Lower bounds from spin-reflection positivity for a 12-site piece of the triangular lattice in the attractive Hubbard model

The sites, with one orbital each, lie on a triangular grid:

   1   2
     3       4   5
       6   7   8
 9  10  11
      12

The 17 nearest-neighbour bonds are 1–2–3, 4–5, 6–7–8, 9–10–11–12, 1–3, 3–6, 4–7, 4–8, 5–8, 6–10, 6–11, 7–11 and 10–12. The Hamiltonian is H = −t Σ hᵢⱼ + U Σ nᵢ↑nᵢ↓, where hᵢⱼ = Σσ (c†ᵢσ cⱼσ + h.c.) hops along a bond. Here t = −1 and U = −2, so energies are in units of |t|.

E(N) is the lowest energy of this finite lattice model with N electrons. We certify E(6) and its even neighbours.

Bounds are rounded outwards (lower ones down, upper ones up), unless marked ≈. Differences and percentages come from the printed numbers.

Every multiplet of 6 electrons has a state with three of each spin. Its amplitudes form a 220×220 matrix W, indexed by the up and down occupations a and b. H acts as L(W) = TW + WT + D∘W, where T is the one-body operator for three spinless fermions, ∘ multiplies entries and D(a, b) = −2a·b. So D is minus a Gram matrix.

Replacing a Hermitian W by |W| can't raise that term and changes no other, so some lowest state has W₀ ⪰ 0 (Lieb). If W ≻ 0 and L(W) ⪰ eW, then E(6) tr(W₀W) = tr(W₀L(W)) ≥ e tr(W₀W). This matrix form of Barta's bound needs only 220×220 factorizations for 48,400 amplitudes. The one-electron levels are −2.201, −1.780, −1.335, −1 (three times), −0.304, 0.226, 0.704, 2.030, 2.364 and 3.295. W = 1 has L(W) = 2T − 6, so the lowest three give e ≈ 2×(−5.316) − 6 = −16.632. The best determinant found gives −13.00214 and a converged Lanczos vector −13.36996. Errors below are measured from the latter, as shares of the correlation energy between the two, 0.36782.

The matrix exp(−βT) is a number-projected BCS state, and multiplying its entries by exp(−gD), a Gutzwiller factor, keeps it positive. With tr W² = 1 and δ = 10⁻⁷ added to the diagonal, the largest e and the Rayleigh quotient bracket E(6) (a dash is below −100):

β | g = 0 | g = 0.05 | g = 0.1 | g = 0.2 | g = 0.3
0.3 | [−14.7, −11.1] | [−14.8, −10.9] | [−14.9, −10.6] | [−15.2, −10.0] | [−15.4, −9.4]
0.5 | [−15.7, −12.1] | [−14.20, −12.0] | [−14.32, −11.8] | [−14.6, −11.3] | [−14.9, −10.7]
0.7 | [−53, −12.53] | [−16.8, −12.51] | [−13.99, −12.42] | [−14.23, −12.0] | [−14.5, −11.5]
1.5 | [–, −12.82] | [−44, −12.98] | [−19.1, −13.05] | [−13.86, −12.98] | [−13.95, −12.64]
3 | [–, −12.79] | [−53, −12.99] | [−29, −13.12] | [−19.4, −13.18] | [−18.0, −12.98]
10 | [–, −12.71] | [–, −12.91] | [−88, −13.06] | [−57, −13.16] | [−45, −13.03]

The best lower bound here, at β = 1.5 and g = 0.2, errs by 133%, and the best upper bound, at β = 3 and g = 0.2, by 52%. The latter state's own lower bound is worse than that of W = 1. Lanczos vectors grown from W = 1 needn't be positive, so δ is tuned for their lower bounds.

steps | least eigenvalue of W | δ | E(6) ≥ | error | E(6) ≤ | error
4 | −0.04 | 0.1 | −14.76 | 378% | −12.122 | 339%
8 | −0.009 | 0.1 | −13.97 | 163% | −13.114 | 70%
12 | −0.009 | 0.1 | −14.88 | 411% | −13.295 | 20%
16 | −0.01 | 0.1 | −15.47 | 571% | −13.358 | 3.3%
24 | −2×10⁻⁴ | 0.003 | −14.08 | 193% | −13.36975 | 0.057%
32 | −2×10⁻⁶ | 3×10⁻⁴ | −13.68 | 84% | −13.36995 | 0.0027%

After 98 Lanczos steps, W's eigenvalues begin 0.903, 0.218, 0.205, 0.154 and 0.126. With δ = 10⁻⁹ it proves −13.36997 ≤ E(6) ≤ −13.36996, in 0.3 s. Other sectors go the same way.

N | size of W | free electrons | E(N) ≥ | E(N) ≤ | E(N) − E(N − 2)
2 | 12 | −4.402 | −4.9850 | −4.9849 | –
4 | 66 | −7.962 | −9.4676 | −9.4675 | [−4.4827, −4.4825]
6 | 220 | −10.632 | −13.3700 | −13.3699 | [−3.9025, −3.9023]
8 | 495 | −12.632 | −16.9580 | −16.9579 | [−3.5881, −3.5879]
10 | 792 | −14.632 | −20.4595 | −20.4594 | [−3.5016, −3.5014]

So at N = 6 the next pair costs 0.3142 to 0.3146 more than the last, against 0.670 for free electrons.